Grand potential of free fermions on the stacked Shastry–Sutherland lattice with two types of bond at T = 1

The infinite stacked Shastry–Sutherland lattice has sites A, B, C and D in each cell (r₁,r₂,r₃). With a bare letter meaning cell 0, the bonds of type 1 are the translates of A–B, A–B(1,0,0), A–C, A–C(0,−1,0), A–D(1,−1,0), B–C, B–D, B–D(0,−1,0), C–D and C–D(1,0,0); those of type 2 are the translates of A–A(0,0,1), B–B(0,0,1), C–C(0,0,1) and D–D(0,0,1). Spinless fermions hop with the one-particle matrix h, whose elements are −3 on type 1 and −1 on type 2, with site energies 2 on A and 0 on B, C, D measured from the chemical potential. With Boltzmann's constant 1, bound W = 1/4 − T ln 2 − Ω, where Ω is the grand potential per site.

Bounds are rounded outwards (lower ones down, upper ones up), and the gaps between them come from the printed numbers.

Over h's eigenvalues ε, Ω = ⟨ε⟩/2 − T⟨ln 2cosh(ε/2T)⟩. So W is the mean of g(x) = ln cosh((1/2)√x) over the spectrum of x = h². As a sum of T ln(1 + x/ν²) over Matsubara frequencies ν, g has derivatives of alternating sign. The absolute entries of h map the site weights (7, 6, 6, 6) to (118, 108, 108, 105), at most 18 times as much, so x ≤ 324.

Summing the squares in a row of hᵏ gives the diagonal of h²ᵏ.
At A, h²: 5×3² + 2² + 2×1² = 51; h⁴: 51² + 3×18² + 12² + 8×9² + 10×6² + 2×4² + 4×3² + 2×1² = 4795; h⁶: 4×309² + 237² + 2×150² + 4×90² + 4×81² + 2×72² + 10×54² + 4×45² + 38² + 2×36² + 24×27² + 18² + 18×9² + 2×6² + 2×1² = 612753.
At B and C, h²: 5×3² + 2×1² = 47; h⁴: 47² + 4×18² + 10×9² + 10×6² + 2×3² + 2×1² = 4695; h⁶: 315² + 2×309² + 297² + 243² + 2×138² + 126² + 108² + 5×90² + 6×81² + 2×63² + 12×54² + 36² + 28×27² + 14×9² + 2×1² = 648713.
At D, h²: 5×3² + 2×1² = 47; h⁴: 47² + 3×18² + 12² + 12×9² + 10×6² + 2×1² = 4659; h⁶: 2×315² + 2×297² + 237² + 144² + 2×138² + 2×108² + 2×90² + 8×81² + 2×72² + 10×54² + 2×36² + 32×27² + 18² + 10×9² + 2×1² = 648461.

For k = 0, 1, …, the moments mₖ = ⟨xᵏ⟩ begin 1, 48, 4711, 639660, 105283767, 19588059208, 3950957074045. The means of (324 − x)xᵏ begin 276, 10841, 886704, 101966073, 14523881300, 2395574109347.

A Gauss, Radau or Lobatto rule replaces the spectrum by a few weighted nodes with the same moments up to order K, fixing none, one or both ends of x's range as nodes. The others are the roots of a polynomial that is orthogonal under the weight which vanishes at those ends. The rule integrates a Hermite interpolant of g, whose remainder has one sign, so rules with a node at 0 give lower bounds and the others upper bounds.
K = 1: Lobatto gives (23/27) g(0) + (4/27) g(324), so W ≥ 1.230.
   Gauss gives g(48), so W ≤ 2.772.
K = 2: Radau gives 0.5109 g(0) + 0.4891 g(4711/48), so W ≥ 2.083.
   Radau gives 0.96937 g(39.279) + 0.03063 g(324) ≈ 2.36759 + 0.25444, so W ≤ 2.623.
K = 3: Lobatto gives 0.4428 g(0) + 0.5472 g(81.79) + 0.01000 g(324) ≈ 0 + 2.095 + 0.083, so W ≥ 2.178.
   Gauss, from the roots of 2407x² − 413532x + 8510159, gives 0.80568 g(23.906) + 0.19432 g(147.90) ≈ 1.4172 + 1.0469, so W ≤ 2.465.
K = 4: Radau, from the roots of x² − 239.73x + 10203, gives 0.3339 g(0) + 0.5798 g(55.33) + 0.08634 g(184.4) ≈ 0 + 1.755 + 0.526, so W ≥ 2.281.
   Radau, from the roots of x² − 145.67x + 2509.1, gives 0.7419 g(19.96) + 0.2543 g(125.7) + 0.003780 g(324) ≈ 1.1515 + 1.2493 + 0.0314, so W ≤ 2.433.

Gaps are relative to the last row's midpoint, W ≈ 2.36, and some odd K are skipped.
K | W ≥ | W ≤ | gap/W
5 | 2.304 | 2.394 | 3.8%
6 | 2.333 | 2.385 | 2.2%
7 | 2.339 | 2.372 | 1.4%
8 | 2.348 | 2.368 | 0.85%
10 | 2.3545 | 2.3621 | 0.32%
12 | 2.3567 | 2.3598 | 0.13%
14 | 2.3575 | 2.3588 | 0.055%
These rules and 14 exact moments took 0.7 s. The high-temperature series begins with about 6.0000 − 24.536 + 222.10 − 2774.4 ≈ −2571, with growing terms. Over a range of T, K = 8 gives:
T | W ≥ | W ≤
4 | 1.243455 | 1.243460
2 | 1.8628 | 1.8640
1 | 2.348 | 2.368
1/2 | 2.627 | 2.690
1/4 | 2.768 | 2.862

The derivatives of ½√x tanh(√x/2T) and of √x alternate too. At K = 14, the first gives the energy −2.6818 ≤ ⟨H − μN⟩ ≤ −2.6744 per site, hence for the entropy s = (⟨H − μN⟩ − Ω)/T, 0.1188 ≤ s ≤ 0.1276. The second gives −2.760 ≤ Ω ≤ −2.713 at T = 0.